A donor in a parabolic dot and a magnetic field

The confinement has ω_x = 0.5, ω_y = 0.5 and ω_z = 0.5, and B = 0.25 lies along z. In effective atomic units and without spin, H = ½(p + A)² + 0.125x² + 0.125y² + 0.125z² − 1/r, with A = (−0.125y, 0.125x, 0). Enclose E, the lowest level with L_z = m = 0 and even parity under z → −z, in the 3D continuum.

Bounds, including intermediate ones, are rounded outwards (lower ones down, upper ones up), and each ε up to which W ≥ 0 is proved is rounded down. Gaps and percentages come from the printed numbers.

In this sector H = H₀ − 1/r with H₀ = ½p² + (17/128)ρ² + 0.125z², where ρ² = x² + y². Its transverse frequency is 0.5154. Its spectrum in the sector starts at E₀ = 0.5154 + 0.5·0.5 ≈ 0.7654.

Dropping the harmonic terms leaves the Coulomb level n = 1, so E ≥ −1/2. By the diamagnetic inequality, 0.39(p + A)² − 1/r ≥ −0.5/0.78. The rest of H is at least 0.353, so E ≥ −0.289. Giving 0.39p² to the attraction puts its level n = 1 at −0.5/0.78. Then H₀ − 0.39p² starts at 0.76539·√0.22 ≥ 0.358. Together, E ≥ −0.284. From above, the trial function e^(−λr) with nℓ = 1s has ⟨H⟩ = 0.5λ² − λ + (25/64)/λ², and λ = 1.3 gives E ≤ −0.223.

To prove E ≥ ε, show that H − ε has no negative eigenvalue. For a share t of the kinetic energy, write H − ε = [t(p² + λ²)/2 − 1/r] + W. The bracket is diagonal in the Sturmians, which are Coulomb functions with the common exponent λ and ⟨1/r⟩ = 1. Its entries are tλn − 1, with n = radial nodes + ℓ + 1, so only the first few are negative. If W ≥ 0, then W ≥ WP(PWP)⁻¹PW for any projector P (Aronszajn), and with P on a few Sturmians that leaves a finite matrix. For one function φ, with w = ⟨s, Wφ⟩ on each Sturmian s, the determinant changes sign, so that one negative eigenvalue is lifted, if ⟨φ, Wφ⟩ + Σw²/(tλn − 1) < 0. Sturmians left out of a table have w = 0.

Take t = 0.6338, λ = 1.5 and ε = −0.251. Then H₀ − 0.3169p² starts at 0.76539·√0.3662 ≥ 0.46317. That is at least ε + tλ²/2 = 0.462025, so W ≥ 0. For the single Sturmian φ with nℓ = 1s,
  Wφ = [0.5493/r − 0.874 + (17/128)ρ² + 0.125z²]φ.
The table has each operator's element between s and φ at λ = 1. By scaling, w is their sum with the weights −0.874/1.5 ≈ −0.58267, 0.1328125/1.5³ ≈ 0.039352 and 0.125/1.5³ ≈ 0.037037, plus 0.5493 for s = φ.
s (nℓ) | overlap | ρ² | z² | w | tλn − 1 | w²/(tλn − 1)
1s | 1 | 2 | 1 | 0.08237 | −0.0493 | −0.1376
2s | −√2/2 | −3√2 | −3√2/2 | 0.1665 | 0.9014 | 0.03075
3s | 0 | 2√3 | √3 | 0.2005 | 1.8521 | 0.02171
3d | 0 | −√6 | √6 | −0.005671 | 1.8521 | 1.7e-5
4s | 0 | −1 | −1/2 | −0.05787 | 2.8028 | 0.001195
4d | 0 | 1 | −1 | 0.002315 | 2.8028 | 1.9e-6
The last column and ⟨φ, Wφ⟩ = 0.08237 add up to −0.0016 < 0. That lifts the bracket's only negative entry, so E ≥ −0.251.

Now P takes all Sturmians with n ≤ N. The upper bound is Rayleigh–Ritz's in the same shells, with its own λ, and both are checked in interval arithmetic.
N | functions | λ | t | lower | upper | gap/binding | seconds, given λ
1 | 1 | 1.6 | 0.582 | −0.2502 | −0.223 | 0.027 | 0.009
2 | 2 | 2 | 0.417 | −0.24969 | −0.2448 | 0.0048 | 0.009
3 | 4 | 1.7 | 0.5339 | −0.248968 | −0.24819 | 7.7e-4 | 0.01
5 | 9 | 2 | 0.4167 | −0.248954 | −0.248880 | 7.3e-5 | 0.01
7 | 16 | 2.5 | 0.2865 | −0.2489444 | −0.2489401 | 4.2e-6 | 0.02
10 | 30 | 2.5 | 0.2865 | −0.248941174 | −0.248941108 | 6.5e-8 | 0.02
With E₀ ≈ 0.7653882032, the binding energy obeys 1.014329311 ≤ E₀ − E ≤ 1.014329378, and relative gaps use its lower end. The earlier lower bounds fall short of the best upper one by 25% (free atom), 3.9% (diamagnetic inequality), 3.5% (shared kinetic energy) and 0.20% (one-function projection). For a host like InAs (mass 0.023, permittivity 15) the energy unit is 2.78 meV, so this level lies about 2.82 meV below E₀ at 0.138 T.

Perturbation theory from −1/2 adds 25/64 at first order, and −0.5468 (ℓ = 0) and −2.035e-4 (ℓ = 2) at second order. Its total, −0.656, is below the best lower bound by 40% of the binding energy.

At N = 5 and λ = 2, a small t leaves more Sturmians with tλn < 1, and a large t makes W ≥ 0 fail sooner:
t | 1/(tλ) | W ≥ 0 is proved up to ε = | lower
0.04 | 12.5 | 0.669 | none found
0.1 | 5.00 | 0.526 | −0.2562
0.2 | 2.50 | 0.284 | −0.24981
0.4167 | 1.20 | −0.2489 | −0.248954
0.7 | 0.714 | −0.981 | −0.981

The best Ritz function's moments (uncertified), with the first trial's in brackets, are ⟨1/r⟩ ≈ 1.28 (1.30), ⟨ρ²⟩ ≈ 0.999 (1.18) and ⟨z²⟩ ≈ 0.505 (0.592). The weights of ℓ = 0, 2 and 4 are 0.9999904, 9.5e-6 and 1.9e-10.

Varying a factor on the confining frequencies:
factor | E₀ | binding at least | at most
0.3 | 0.2703 | 0.7266 | 0.7267
0.7 | 0.5467 | 0.9001 | 0.9003
1 | 0.7654 | 1.0143 | 1.0144
1.4 | 1.061 | 1.1485 | 1.1487

The sector's lowest level of H + gρ² is concave in g, and its slope is the mean ⟨ρ²⟩. So the chords between lower bounds at ±g and E ≤ −0.248941108 enclose that mean.
g | lower at g | lower at −g | mean ≥ | ≤
0.04 | −0.210456540 | −0.290679505 | 0.962 | 1.044
0.004 | −0.244962221 | −0.252952228 | 0.9947 | 1.0028
0.0004 | −0.248541848 | −0.249340821 | 0.9981 | 0.9993
The magnetic moment is −dE/dB = −0.0625⟨ρ²⟩, so it lies between −0.062457 and −0.062381.